Raising a lower bound a few operators at a time: one N–S π bond and one lone pair of the molecule S=NCl

The molecule ClNS (SMILES S=NCl). It lies in the xy plane. Bond lengths in Å: S–N 1.52. We keep 4 electrons in 3 localized RHF/6-31G orbitals, and freeze the other 36. Filled in the mean field: 1 = πz(S–N), 2 = p(S). Empty: 3 = πz*(S–N).

Let a_p and b_p remove an up and a down electron from orbital p, and E_pq = a_p†a_q + b_p†b_q. Then H = Σ h_pq E_pq + ½ Σ (pq|rs) (E_pq E_rs − δ_qr E_ps) is defined by these rounded integrals, with h_pq = h_qp and (pq|rs) = (qp|rs) = (rs|pq). Any others are set to zero. That can drop small repulsion integrals. With that and the rounding, this H is only a model of the active space. Energies are in millihartree.
h11 = −1675, h22 = −1623, h33 = −1414, h13 = −69
(11|11) = 440, (11|22) = 361, (11|33) = 443, (22|22) = 472, (22|33) = 354, (33|33) = 464
(12|12) = 15, (13|13) = 150, (23|23) = 13
(11|13) = −49, (22|13) = 65, (33|13) = −71
(12|23) = 12

E₀ is the lowest energy of this finite-basis H for N↑ = 2 up and N↓ = 2 down electrons. Write u_p = a_p†a_p and d_p = b_p†b_p for the occupations. ⟨H⟩ is linear in the moments, the expectation values of normal-ordered products, which make up the reduced density matrices (RDMs). As H is real, we can take the state to be real, so that a product and its adjoint have the same moment. We also average every state over exchanging up and down, so that ⟨d1⟩ = ⟨u1⟩ and so on. Minimizing ⟨H⟩ over all values of the moments that meet a chosen set of necessary conditions is a semidefinite program, and gives a lower bound (the variational 2-RDM method, or bootstrap).

The N-representability conditions that we impose are:
- Sum rules: ⟨(N↑ − 2)X⟩ = ⟨(N↓ − 2)X⟩ = 0, where X is 1, a_p†a_q or b_p†b_q.
- Box bounds: a product of occupations has a moment between 0 and 1, and any other moment is within ±0.5.
- ⟨A†A⟩ ≥ 0 for each single operator A that is a product of one or two creators or annihilators.
- The square O†O has ⟨O†O⟩ ≥ 0 for every real combination O of the operators in a chosen basis, so that their moment matrix ⟨A†B⟩ is positive semidefinite. It has a block for each way of changing N↑ and N↓, up to exchanging them: a†a (with b†b and 1), a†b, aa, ba, a†a†, a†b†, a and a†. Complete blocks give the P (pair), Q (hole pair) and G (particle–hole) conditions. With only two holes, Q alone would already be exact.

This H is small enough to diagonalize, so we do that first. To make a trial state, we take the main kets of the exact lowest state, and optimize and round their amplitudes. This trial state, which we don't normalize, gives an upper bound. In its kets, pq creates the singlet pair a_p†b_q† + a_q†b_p†, and pp creates a_p†b_p†.
ψ = 200|11 22⟩ − 53|22 33⟩ − 4|11 33⟩ − 3|13 22⟩
Its energy is U ≈ −4310.333, and its correlation energy, counted from its first ket, is 40. The orbitals hold 1.87, 2.00 and 0.13 electrons. By the gap we mean U minus the lower bound, and by a gain or loss a rise or fall of the lower bound. We also solve with complete blocks beforehand, and use that bound and E₀ to judge our progress and decide when to stop.

We start with an empty basis. The bound is then −5060.

At each step we look for single operators or small groups that would rule out the current minimizer, and shortlist them, mainly by cheap estimates that use ψ. We try each candidate by solving again, and keep the one that raises the bound most per operator. Those that we show or work through are picked afterwards: the winner, and a sample that favours large gains and violations. Choices are made before rounding, and ties or very near ties are broken arbitrarily. Gains, losses and computed bounds follow from the rounded gaps, so a very small gain or loss shows as zero. Moments, matrix entries, weights and other diagnostics are each rounded from unrounded values, so they can disagree in the last digits, or show as zero when small. Numbers are computed in floating point unless they are called proved. Proved bounds are rounded outwards, and the windows between them come from the printed numbers, as do percentages. By the minimizer we mean the optimal moments, taken near their analytic centre if they aren't unique.

The dual solution is a certificate: it writes ⟨H⟩ as the bound plus nonnegative terms, such as weighted squares. A term's slack is its value in ψ, so the slacks add up to the gap and show where the bound, or ψ, falls short. In a tight certificate, an operator's square can therefore have a large weight only if the operator nearly annihilates ψ. A certificate's split into squares isn't unique, so squares that we quote in different places can come from different splits. In tables, O combines the new operators, and perhaps some already in the basis, so that its square has a negative average at the minimizer.

Step 1. The gap is 750. We try 22 candidates, and show 9.
The off-diagonal moments that lower the minimizer's energy most, relative to ψ, are ⟨a1†b3†b1a3⟩ = −0.5 (0.00 in ψ; coefficient 300 in ⟨H⟩, counting every term with this moment), ⟨d3a1†a3⟩ = 0.5 (0.00 in ψ; coefficient −284 in ⟨H⟩), ⟨d2a1†a3⟩ = −0.5 (−0.01 in ψ; coefficient 260 in ⟨H⟩) and ⟨d1a1†a3⟩ = 0.5 (−0.01 in ψ; coefficient −196 in ⟨H⟩).
add | O | ⟨O†O⟩ | in ψ | gain
a1†a3, u3, b1†b3 | b1†b3 + 0.7 a1†a3 − 0.7 u3 | −1.4 | 0.13 | 308
a2†b1, a2†b3 | a2†b1 − a2†b3 | −1.5 | <0.01 | 342
b1a1, b3a1, b3a3 | b3a1 − b3a3 − 0.6 b1a1 | −1.8 | 0.12 | 333
b3a1, b1a3 | b3a1 + b1a3 | −1.0 | <0.01 | 120
a1†b2†, a2†b1†, a2†b3† | a2†b1† + a2†b3† + 0.9 a1†b2† | −3.3 | 0 | 381
a1†b2†, a2†b1†, a3†b2† | a1†b2† + a3†b2† + 0.9 a2†b1† | −3.3 | 0 | 381
a1†b2†, a3†b2† | a1†b2† + a3†b2† | −1.5 | 0 | 342
a1†b3†, a3†b1† | a1†b3† + a3†b1† | −1.0 | <0.01 | 150
a2†b1†, a2†b3† | a2†b1† + a2†b3† | −1.5 | 0 | 342
We keep a2†b1 and a2†b3. Since a2†b1 puts an electron into the nearly full p(S), it nearly annihilates ψ, and its square averages to only 0.0004 there. The new certificate has a2†b1 in the square of a2†b3 − 0.93 a2†b1, with weight 245.

Step 2. The gap is 408. We try 22 candidates, and show 7.
Off the diagonal, the energy is lowered most by ⟨a1†b3†b1a3⟩ = −0.5 (0.00 in ψ; coefficient 300 in ⟨H⟩), ⟨d3a1†a3⟩ = 0.5 (0.00 in ψ; coefficient −284 in ⟨H⟩), ⟨a1†b1†b3a3⟩ = −0.5 (−0.25 in ψ; coefficient 300 in ⟨H⟩) and ⟨a1†a3⟩ = 0.17 (−0.01 in ψ; coefficient −276 in ⟨H⟩).
The minimizer has ⟨a1†b3†b2a2⟩ = −0.5 (0.00 in ψ; coefficient 48 in ⟨H⟩), ⟨a1†b3†b1a3⟩ = −0.5 (0.00 in ψ; coefficient 300 in ⟨H⟩), ⟨u1⟩ = 1, ⟨u2⟩ = 1, ⟨u3⟩ = 0, ⟨u1d3⟩ = 0 and ⟨u2d2⟩ = 1. For O = a1†b3† + a2†b2† + a3†b1†,
⟨O†O⟩ = 2[1 − ⟨u1⟩ − ⟨u3⟩ + ⟨u1d3⟩] + [1 − 2⟨u2⟩ + ⟨u2d2⟩] + 4⟨a1†b3†b2a2⟩ + 2⟨a1†b3†b1a3⟩ = 0.00 + 0.00 − 2.00 − 1.00 = −3.00, against less than 0.01 in ψ.
Adding a1†b3†, a2†b2† and a3†b1† would constrain ⟨a1†b3†b1a3⟩ and ⟨a1†b3†b2a2⟩, whose box-bound terms have slack 150 + 24 = 174. They gain 174.
Other candidates:
add | O | ⟨O†O⟩ | in ψ | gain
a1†a3, u3, b1†b3 | b1†b3 + 0.7 a1†a3 − 0.7 u3 | −1.4 | 0.13 | 194
a1†a3, b1†b3 | a1†a3 + b1†b3 | −1.0 | 0.13 | 150
a1†b1, a1†b3, a3†b3 | a1†b1 − a1†b3 − a3†b3 | −3.0 | 0.05 | 194
a3†b2 | a2†b1 − 0.4 a3†b2 | −0.24 | 0.15 | 6
b3a1, b1a3, b3a3 | b3a1 + b1a3 − b3a3 | −3.0 | 0.05 | 34
a1†b3†, a3†b1† | a1†b3† + a3†b1† | −1.0 | <0.01 | 150
We keep a1†a3 and b1†b3.

Step 3. The gap is 257.7. We try 22 candidates.
Terms with most slack, taking at most one from each block: 300(0.5 + ⟨a1†b1†b3a3⟩) has 76; 88(0.5 − ⟨d3a1†a3⟩) has 44; 48(0.5 + ⟨a1†b2†b3a2⟩) has 24.
Off the diagonal, the energy is lowered most by ⟨d3a1†a3⟩ = 0.5 (0.00 in ψ; coefficient −284 in ⟨H⟩), ⟨a1†b1†b3a3⟩ = −0.5 (−0.25 in ψ; coefficient 300 in ⟨H⟩) and ⟨a1†a3⟩ = 0.17 (−0.01 in ψ; coefficient −276 in ⟨H⟩).
As a check, we then solve for each operator not yet in block a†a, with these gains: the constant → 0.0; u1 → 5.3; a1†a2 → 0.0; a2†a1 → 0.0; u2 → 0.0; a2†a3 → 0.0; a3†a1 → 105.4; a3†a2 → 0.0; u3 → 44.0; d1 → 5.3; b1†b2 → 0.0; b2†b1 → 0.0; d2 → 0.0; b2†b3 → 0.0; b3†b1 → 105.4; b3†b2 → 0.0; d3 → 44.0.
And for each not yet in block a†b: a1†b1 → 0.0; a1†b2 → 39.0; a1†b3 → 0.0; a2†b2 → 0.0; a3†b1 → 0.0; a3†b2 → 5.5; a3†b3 → 0.0.
The best of these is also the best of our candidates. We keep a3†a1, which moves an electron from πz(S–N) to πz*(S–N). To see why b1†b3 and a3†a1 go together, note that b1†b3|22 33⟩ = a3†a1|11 22⟩. These kets have amplitudes −53 and 200 in ψ, so they cancel in b1†b3 + 0.27 a3†a1. Its square averages to 0.00025 in ψ, against 0.066 for b1†b3 alone. The new certificate has a3†a1 in the square of b1†b3 + 0.3 a1†a3 + 0.3 a3†a1, with weight 504, and its cross terms with a3†a1 supply all of the coefficient 300 of ⟨a1†b1†b3a3⟩ in ⟨H⟩.

Step 4. The gap is 152.3. We try 22 candidates.
Off the diagonal, the energy is lowered most by ⟨d3a1†a3⟩ = 0.5 (0.00 in ψ; coefficient −284 in ⟨H⟩), ⟨a1†a3⟩ = 0.17 (−0.01 in ψ; coefficient −276 in ⟨H⟩) and ⟨a1†b2†b3a2⟩ = −0.5 (0.00 in ψ; coefficient 48 in ⟨H⟩).
As a check, we then solve for each operator not yet in block a†a, with these gains: the constant → 0.0; u1 → 3.0; a1†a2 → 0.0; a2†a1 → 0.0; u2 → 0.0; a2†a3 → 0.0; a3†a2 → 0.0; u3 → 35.2; d1 → 0.6; b1†b2 → 0.0; b2†b1 → 0.0; d2 → 0.0; b2†b3 → 0.0; b3†b1 → 3.4; b3†b2 → 0.0; d3 → 43.0.
And for each not yet in block a†b: a1†b1 → 0.0; a1†b2 → 36.6; a1†b3 → 0.0; a2†b2 → 0.0; a3†b1 → 0.0; a3†b2 → 20.0; a3†b3 → 0.0.
The best of these is also the best of our candidates. We keep d3, which counts the down electrons in πz*(S–N). The new certificate has d3 in the square of b1†b3 + 0.3 a1†a3 + 0.3 a3†a1 − 0.15 d3, with weight 493, and its cross terms with d3 supply −88 of the coefficient −284 of ⟨d3a1†a3⟩ in ⟨H⟩.

Step 5. The gap is 109.3. We try 22 candidates, and show 10.
Off the diagonal, the energy is lowered most by ⟨a1†b2†b3a2⟩ = −0.5 (0.00 in ψ; coefficient 48 in ⟨H⟩), ⟨a1†b3†b2a2⟩ = −0.5 (0.00 in ψ; coefficient 48 in ⟨H⟩) and ⟨a1†b1†b2a2⟩ = −0.5 (0.00 in ψ; coefficient 30 in ⟨H⟩).
The minimizer has ⟨a1†b2†b3a2⟩ = −0.5 (0.00 in ψ; coefficient 48 in ⟨H⟩), ⟨u1⟩ = 0.91, ⟨u3⟩ = 0.09, ⟨u1u2⟩ = 0.91 and ⟨u2u3⟩ = 0.09. For O = a2†a3 + b2†b1,
⟨O†O⟩ = [⟨u3⟩ − ⟨u2u3⟩] + [⟨u1⟩ − ⟨u1u2⟩] + 2⟨a1†b2†b3a2⟩ = 0.00 + 0.00 − 1.00 = −1.00, against less than 0.01 in ψ.
Adding a2†a3 and b2†b1 would constrain ⟨a1†b2†b3a2⟩, whose box-bound term has slack 24. They gain 23.5, though neither helps alone.
Other candidates:
add | O | ⟨O†O⟩ | in ψ | gain
a2†a1, b2†b3 | a2†a1 + b2†b3 | −1.0 | <0.01 | 23.5
a1†b2 | a2†b1 − 0.9 a1†b2 | −0.83 | 0.063 | 36.1
a3†b2 | a2†b1 − 0.4 a3†b2 | −0.25 | 0.15 | 18.0
a1†b2†, a2†b1† | a1†b2† + a2†b1† | −1.0 | 0 | 15.0
a1†b2†, a2†b1†, a3†b2† | a2†b1† + 0.7 a1†b2† + 0.7 a3†b2† | −1.4 | 0 | 39.0
a1†b3†, a2†b2† | a2†b2† + 0.9 a1†b3† | −0.83 | <0.001 | 22.9
a2†b1†, a3†b2† | a2†b1† + a3†b2† | −1.0 | 0 | 24.0
a2†b2†, a3†b1† | a2†b2† + 0.9 a3†b1† | −0.83 | <0.001 | 22.9
a2†b3†, a3†b2† | a2†b3† + a3†b2† | −1.0 | 0 | 13.0
We keep a1†b2, which moves an electron from p(S) to πz(S–N) and flips its spin.

Step 6. The gap is 73.2. We try 22 candidates, and show 8.
(a) The minimizer has ⟨a1†b2†b1a2⟩ = −0.5 (0.00 in ψ; coefficient 30 in ⟨H⟩), ⟨a1†b2†b3a2⟩ = −0.5 (0.00 in ψ; coefficient 48 in ⟨H⟩), ⟨u1⟩ = 0.90, ⟨u2⟩ = 0.94, ⟨u3⟩ = 0.15, ⟨u1d2⟩ = 0.85, ⟨u2d3⟩ = 0.10, ⟨a1†a3⟩ = 0.01 and ⟨d2a1†a3⟩ = −0.05. For O = a1†b2† + 0.7 a2†b1† + 0.7 a2†b3†,
⟨O†O⟩ = 1.49[1 − ⟨u1⟩ − ⟨u2⟩ + ⟨u1d2⟩] + 0.49[1 − ⟨u2⟩ − ⟨u3⟩ + ⟨u2d3⟩] + 1.4⟨a1†b2†b1a2⟩ + 1.4⟨a1†b2†b3a2⟩ + 0.98[⟨d2a1†a3⟩ − ⟨a1†a3⟩] = 0.01 + 0.00 − 0.70 − 0.70 − 0.06 = −1.45, against 0 in ψ.
Adding a1†b2†, a2†b1† and a2†b3† would constrain ⟨a1†b2†b3a2⟩ and ⟨a1†b2†b1a2⟩, whose box-bound terms have slack 24 + 15 = 39. They gain 40.9.
(b) The minimizer has ⟨a1†b2†b1a2⟩ = −0.5 (0.00 in ψ; coefficient 30 in ⟨H⟩) and ⟨a1†b2†b3a2⟩ = −0.5 (0.00 in ψ; coefficient 48 in ⟨H⟩). For A = a2†b2, B = a1†b1 and C = a1†b3,
⟨A†A⟩ = ⟨u2⟩ − ⟨u2d2⟩ = 0
⟨A†B⟩ = −⟨a1†b2†b1a2⟩ = 0.5, ⟨B†B⟩ = ⟨u1⟩ − ⟨u1d1⟩ = 0.10
⟨A†C⟩ = −⟨a1†b2†b3a2⟩ = 0.5, ⟨B†C⟩ = ⟨a1†a3⟩ − ⟨d1a1†a3⟩ = −0.02, ⟨C†C⟩ = ⟨u3⟩ − ⟨u1d3⟩ = 0
So O = A − 0.7B − 0.7C has ⟨O†O⟩ = −1.4, against 0.04 in ψ.
Adding a1†b1, a1†b3 and a2†b2 would constrain ⟨a1†b2†b3a2⟩ and ⟨a1†b2†b1a2⟩, whose box-bound terms have slack 24 + 15 = 39. They gain 38.7, though none of them helps alone.
(c) For O = a1†b2† + a2†b3†,
⟨O†O⟩ = [1 − ⟨u1⟩ − ⟨u2⟩ + ⟨u1d2⟩] + [1 − ⟨u2⟩ − ⟨u3⟩ + ⟨u2d3⟩] + 2⟨a1†b2†b3a2⟩ = 0.01 + 0.01 − 1.00 = −0.98, against 0 in ψ.
Adding a1†b2† and a2†b3† would constrain ⟨a1†b2†b3a2⟩, whose box-bound term has slack 24. They gain 24.0.
Gains from other candidates: a2†a1, a2†a3 and b2†b1 → 24.6; a2†a3 and b2†b1 → 14.3; a1†b3 and a2†b2 → 24.0; a3†b2 → 10.3; a1†b2† and a2†b1† → 15.0.
We keep a1†b2†, a2†b1† and a2†b3†. Since a1†b2† puts an electron into the nearly full p(S), it nearly annihilates ψ, and its square averages to about 0 there. The new certificate has a1†b2† in the square of a2†b3† + 0.63 a2†b1† + 0.49 a1†b2†, with weight 49, and its cross terms with a1†b2† supply all of the coefficient 48 of ⟨a1†b2†b3a2⟩ in ⟨H⟩.

Step 7. The gap is 32.3. We try 19 candidates.
Terms with most slack: 26(0.5 + ⟨a2†b3†b2a3⟩) has 13; 26(0.5 + ⟨a2†b2†b3a3⟩) has 13.
Off the diagonal, the energy is lowered most by ⟨a2†b3†b2a3⟩ = −0.5 (0.00 in ψ; coefficient 26 in ⟨H⟩), ⟨a2†b2†b3a3⟩ = −0.5 (−0.02 in ψ; coefficient 26 in ⟨H⟩) and ⟨a1†b1†b3a3⟩ = −0.274 (−0.247 in ψ; coefficient 300 in ⟨H⟩).
As a check, we then solve for each operator not yet in block a†a, with these gains: the constant → 0.0; u1 → 0.0; a1†a2 → 0.0; a2†a1 → 0.0; u2 → 0.0; a2†a3 → 0.0; a3†a2 → 0.0; u3 → 0.0; d1 → 0.0; b1†b2 → 0.0; b2†b1 → 0.0; d2 → 0.0; b2†b3 → 0.0; b3†b1 → 1.6; b3†b2 → 0.0.
And for each not yet in block a†b: a1†b1 → 0.0; a1†b3 → 0.0; a2†b2 → 0.0; a3†b1 → 0.0; a3†b2 → 11.8; a3†b3 → 0.0.
And for each not yet in block a†b†: a1†b1† → 0.0; a1†b3† → 0.0; a2†b2† → 0.0; a3†b1† → 0.0; a3†b2† → 13.1; a3†b3† → 0.0.
The best of these is also the best of our candidates. We keep a3†b2†, which puts a pair into p(S) and πz*(S–N).

Step 8. The gap is 19.19. We try 17 candidates, and show 6.
Slack in each block or other part of the certificate, leaving out any that rounds to zero: box bounds 12.5, single operators 1.3, a†a 4.5, a†b 0.9.
Terms with most slack: 26(0.5 + ⟨a2†b2†b3a3⟩) has 12.5; the square of b1†b3 + 0.31 a1†a3 + 0.31 a3†a1 − 0.15 d3 with weight 484 has 4.5.
Off the diagonal, the energy is lowered most by ⟨a2†b2†b3a3⟩ = −0.5 (−0.02 in ψ; coefficient 26 in ⟨H⟩), ⟨a1†b1†b3a3⟩ = −0.274 (−0.247 in ψ; coefficient 300 in ⟨H⟩) and ⟨a1†b3†b1a3⟩ = −0.025 (0.000 in ψ; coefficient 300 in ⟨H⟩).
The minimizer has ⟨a2†b2†b3a3⟩ = −0.5 (−0.02 in ψ; coefficient 26 in ⟨H⟩). For A = a2†b2†, B = a1†b1† and C = a3†b3†,
⟨A†A⟩ = 1 − 2⟨u2⟩ + ⟨u2d2⟩ = 0
⟨A†B⟩ = ⟨a1†b1†b2a2⟩ = −0.02, ⟨B†B⟩ = 1 − 2⟨u1⟩ + ⟨u1d1⟩ = 0
⟨A†C⟩ = ⟨a2†b2†b3a3⟩ = −0.5, ⟨B†C⟩ = ⟨a1†b1†b3a3⟩ = −0.27, ⟨C†C⟩ = 1 − 2⟨u3⟩ + ⟨u3d3⟩ = 0.80
So O = A + 0.6B + 0.6C has ⟨O†O⟩ = −0.53, against 0.17 in ψ.
Adding a1†b1†, a2†b2† and a3†b3† would constrain ⟨a2†b2†b3a3⟩, whose box-bound term has slack 12.5. They gain 15.10, though none of them helps alone.
Other candidates:
add | O | ⟨O†O⟩ | in ψ | gain
a2†a3, b3†b2 | a2†a3 + 0.5 b3†b2 | −0.26 | 0.22 | 8.86
a3†b2 | a2†b3 − 0.5 a3†b2 | −0.27 | 0.22 | 11.68
b2a2, b3a3 | b3a3 + 0.4 b2a2 | −0.23 | 0.21 | 6.35
a1†b1†, a3†b3† | a1†b1† + 0.3 a3†b3† | −0.092 | 0.0011 | 1.49
a2†b2†, a3†b3† | a2†b2† + 0.5 a3†b3† | −0.30 | 0.22 | 12.68
We keep a3†b2, which moves an electron from p(S) to πz*(S–N) and flips its spin. The new certificate has a3†b2 in the square of a2†b3 − 0.93 a2†b1 − 0.06 a3†b2, with weight 221, and its cross terms with a3†b2 supply all of the coefficient 26 of ⟨a2†b2†b3a3⟩ in ⟨H⟩.

Step 9. The gap is 7.51. We try 21 candidates, and show 10.
Slack by part: single operators 1.2, a†a 4.7, a†b 1.6.
Terms with most slack: the square of b1†b3 + 0.31 a1†a3 + 0.31 a3†a1 − 0.15 d3 with weight 478 has 4.7; the square of a2†b1 − 0.46 a1†b2 + 0.37 a2†b3 + 0.04 a3†b2 with weight 69 has 1.4.
(a) The minimizer has ⟨u1d1⟩ = 0.811 (0.93 in ψ), ⟨a1†b1†b2a2⟩ = −0.020 (0.005 in ψ; coefficient 30 in ⟨H⟩), ⟨u1⟩ = 0.905, ⟨u2⟩ = 0.984 and ⟨u2d2⟩ = 0.970. For O = a1†b1† + a2†b2†,
⟨O†O⟩ = [1 − 2⟨u1⟩ + ⟨u1d1⟩] + [1 − 2⟨u2⟩ + ⟨u2d2⟩] + 2⟨a1†b1†b2a2⟩ = 0.001 + 0.002 − 0.040 = −0.037, against 0.076 in ψ.
Adding a1†b1† and a2†b2† gains 0.78, though neither helps alone.
(b) The minimizer has ⟨u1d3⟩ = 0.10 (0.00 in ψ), ⟨u3⟩ = 0.11 and ⟨a1†b1†b3a3⟩ = −0.28. For O = a1†b3 − 0.3 a3†b1,
⟨O†O⟩ = [⟨u3⟩ − ⟨u1d3⟩] + 0.09[⟨u1⟩ − ⟨u1d3⟩] + 0.6⟨a1†b1†b3a3⟩ = 0.010 + 0.072 − 0.168 = −0.086, against 0.0011 in ψ.
Adding a1†b3 and a3†b1 gains 1.31, though neither helps alone.
(c) The minimizer has ⟨a1†a3⟩ = −0.20 (−0.01 in ψ; coefficient −276 in ⟨H⟩). For A = a1†b1†, B = a3†b3†, C = a1†b3† and D = a3†b1†,
⟨A†A⟩ = 1 − 2⟨u1⟩ + ⟨u1d1⟩ = 0
⟨A†B⟩ = ⟨a1†b1†b3a3⟩ = −0.28, ⟨B†B⟩ = 1 − 2⟨u3⟩ + ⟨u3d3⟩ = 0.80
⟨A†C⟩ = −⟨a1†a3⟩ + ⟨d1a1†a3⟩ = −0.02, ⟨B†C⟩ = −⟨a1†a3⟩ + ⟨d3a1†a3⟩ = 0.22, ⟨C†C⟩ = 1 − ⟨u1⟩ − ⟨u3⟩ + ⟨u1d3⟩ = 0.08
⟨A†D⟩ = −⟨a1†a3⟩ + ⟨d1a1†a3⟩ = −0.02, ⟨B†D⟩ = −⟨a1†a3⟩ + ⟨d3a1†a3⟩ = 0.22, ⟨C†D⟩ = ⟨a1†b3†b1a3⟩ = −0.03, ⟨D†D⟩ = 1 − ⟨u1⟩ − ⟨u3⟩ + ⟨u1d3⟩ = 0.08
So O = A + 0.6B − 0.5C − 0.5D has ⟨O†O⟩ = −0.25, against 0.10 in ψ.
Adding a1†b1†, a1†b3†, a3†b1† and a3†b3† gains 7.07.
Gains from other candidates: the constant → 0.51; u2 → 0.53; d1 → 0.50; b3†b1 → 1.70; b1a1 and b3a3 → 1.07; a1†b1† and a3†b3† → 1.51; a2†b2† and a3†b1† → 0.82.
We keep a1†b1†, a1†b3†, a3†b1† and a3†b3†. Note that a1†b1†|22 33⟩ = a3†b3†|11 22⟩. These kets have amplitudes −53 and 200 in ψ, so they cancel in a1†b1† + 0.27 a3†b3†. Its square averages to 0.00002 in ψ, against 0.066 for a1†b1† alone. The new certificate has a3†b3† in the square of a1†b1† + 0.27 a3†b3† + …, with weight 557, and its cross terms with a3†b3† supply all of the coefficient 300 of ⟨a1†b1†b3a3⟩ in ⟨H⟩.

Step 10. The gap is 0.438. We try 1 candidate.
Terms with most slack: the square of a2†b3 + 0.75 a2†b1 − 0.14 a1†b2 − 0.03 a3†b2 with weight 143 has 0.40.
The minimizer has ⟨a1†b1†b2a2⟩ = −0.010 (0.005 in ψ; coefficient 30 in ⟨H⟩), ⟨u1⟩ = 0.932, ⟨u2⟩ = 0.998, ⟨u3⟩ = 0.07, ⟨u1d1⟩ = 0.932, ⟨u2d2⟩ = 0.997, ⟨u3d3⟩ = 0.07, ⟨a1†b1†b3a3⟩ = −0.250 and ⟨a2†b2†b3a3⟩ = −0.029. For O = a1†b1† + a2†b2† + 0.3 a3†b3†,
⟨O†O⟩ = [1 − 2⟨u1⟩ + ⟨u1d1⟩] + [1 − 2⟨u2⟩ + ⟨u2d2⟩] + 0.09[1 − 2⟨u3⟩ + ⟨u3d3⟩] + 2⟨a1†b1†b2a2⟩ + 0.6⟨a1†b1†b3a3⟩ + 0.6⟨a2†b2†b3a3⟩ = 0.068 + 0.001 + 0.084 − 0.020 − 0.150 − 0.017 = −0.034, against 0.0002 in ψ.
Adding a2†b2† gains 0.433.
We keep a2†b2†, which puts a pair into p(S). Note that a2†b2†|11 33⟩ = a3†b3†|11 22⟩. These kets have amplitudes −4 and 200 in ψ, so they cancel in a2†b2† + 0.02 a3†b3†. Its square averages to 0 in ψ, against 0.00037 for a2†b2† alone. The new certificate has a2†b2† in the square of a2†b2† + 0.07 a1†b1† + 0.04 a1†b3† + 0.03 a3†b3† + …, with weight 295, and its cross terms with a2†b2† supply 20 of the coefficient 26 of ⟨a2†b2†b3a3⟩ in ⟨H⟩.

With 17 operators added, the bound is −4310.338 and the gap is 0.005. We stop here, because little is left to gain in this way.

Completing every block, which gives all of P, Q and G, would leave a gap of 0.005. Adding the T1 and T2 conditions as well, ⟨O†O + OO†⟩ ≥ 0 for every cubic O, would leave 0.005.

To see which of the first 9 choices still matter, we take each out of the final basis in turn:
operators | gain when added | loss if removed now
a2†b1, a2†b3 | 342 | 0.000
a1†a3, b1†b3 | 150 | 0.000
a3†a1 | 105.4 | 0.000
d3 | 43.0 | 0.000
a1†b2 | 36.1 | 0.000
a1†b2†, a2†b1†, a2†b3† | 40.9 | 53.1
a3†b2† | 13.1 | 13.00
a3†b2 | 11.68 | 0.000
a1†b1†, a1†b3†, a3†b1†, a3†b3† | 7.07 | 7.50

A cheaper search takes the candidate with the highest score per operator at each step, without trying the others. Let −v be the lowest eigenvalue that the candidate's block would have at the minimizer, and s the average in ψ of that eigenvector's square. From the same start, each score picks up to 16 operators, and stops sooner if it finds no candidate that fits. These are its picks, and the gap after each:
By the violation v: a1†b2†, a2†b1†, a2†b3† and a3†b2† → 356; a1†b1†, a1†b3†, a2†b2† and a3†b1† → 122.7; a3†b3† → 0.005.
By the relative violation v/(v + s): a1†b2† and a2†b1† → 735; a2†b3† → 369; a3†b2† → 356; a1†b3† and a2†b2† → 332; a3†b1† → 181.7; a1†b1† → 122.7; a3†b3† → 0.005.
By their product v²/(v + s): a1†b2†, a2†b1†, a2†b3† and a3†b2† → 356; a1†b1†, a1†b3†, a2†b2† and a3†b1† → 122.7; a3†b3† → 0.005.
The search above left 0.438 after 16 operators.

For a proof in whole numbers, we take the conditions that we chose, and leave out operators or split blocks wherever that loses little. We then search for whole numbers near their sum-of-squares certificate for 10⟨H⟩, by lattice reduction and simulated annealing. Each Gram matrix Z below is given by its lower triangle. It is positive semidefinite, since in Gaussian elimination every pivot is positive, and so Σ Z_AB ⟨A†B⟩ ≥ 0.

a1†b1†: 5619
a2†b2†: 150 4978
a3†b1†: 293 98 2934
a1†b3†: 147 142 1500 2877
a3†b3†: 1500 130 22 −22 404
Pivots: 5619, 4974, 2917, 2108, 0.24

a2†b1†: 4335
a1†b2†: 150 4331
a3†b2†: 126 1361 1553
a2†b3†: 1359 114 130 1513
Pivots: 4335, 4326, 1124, 1082

Sum rules: (N↑ − 2)(−7243 + 2980 u1 + 2120 a1†a3 + 3940 u2 + 2880 u3 − 1219 d1 − 2840 b1†b3 − 227 d2 + 4236 d3)
Subtract the averages of all these from 10⟨H⟩. For example, these coefficients of 10⟨H⟩ split as follows:
⟨a1†a3⟩: −2760 = −6320 (a†b†) + 3560 (sum rules)
⟨d1a1†a3⟩: −1960 = 880 (a†b†) − 2840 (sum rules)
⟨u2a1†a3⟩: 2120 = 2120 (sum rules)
⟨a1†b1†b2a2⟩: 300 = 300 (a†b†)
⟨a1†b3†b2a2⟩: 480 = 480 (a†b†)
⟨a1†b3†b1a3⟩: 3000 = 3000 (a†b†)
⟨d2a1†a3⟩: 2600 = 5440 (a†b†) − 2840 (sum rules)
⟨a1†b1†b3a3⟩: 3000 = 3000 (a†b†)
⟨d3a1†a3⟩: −2840 = −2840 (sum rules)
⟨a2†b2†b3a3⟩: 260 = 260 (a†b†)
The remainder is −43030 − 43⟨u2⟩ + 32⟨u1d3⟩ − 31⟨u2d2⟩ + 5⟨u2d3⟩, which by the box bounds is at least −43104.
So E₀ ≥ −43104/10. The computed bound was −4310.338, so this shorter proof gives up 0.062.

With the trial state, we have proved −4310.400 ≤ E₀ ≤ −4310.332, a window of 0.068, or 0.17% of ψ's correlation energy. Our earlier diagonalization gave E₀ ≈ −4310.338, so the lower bound is off by 0.062 and the upper by 0.006.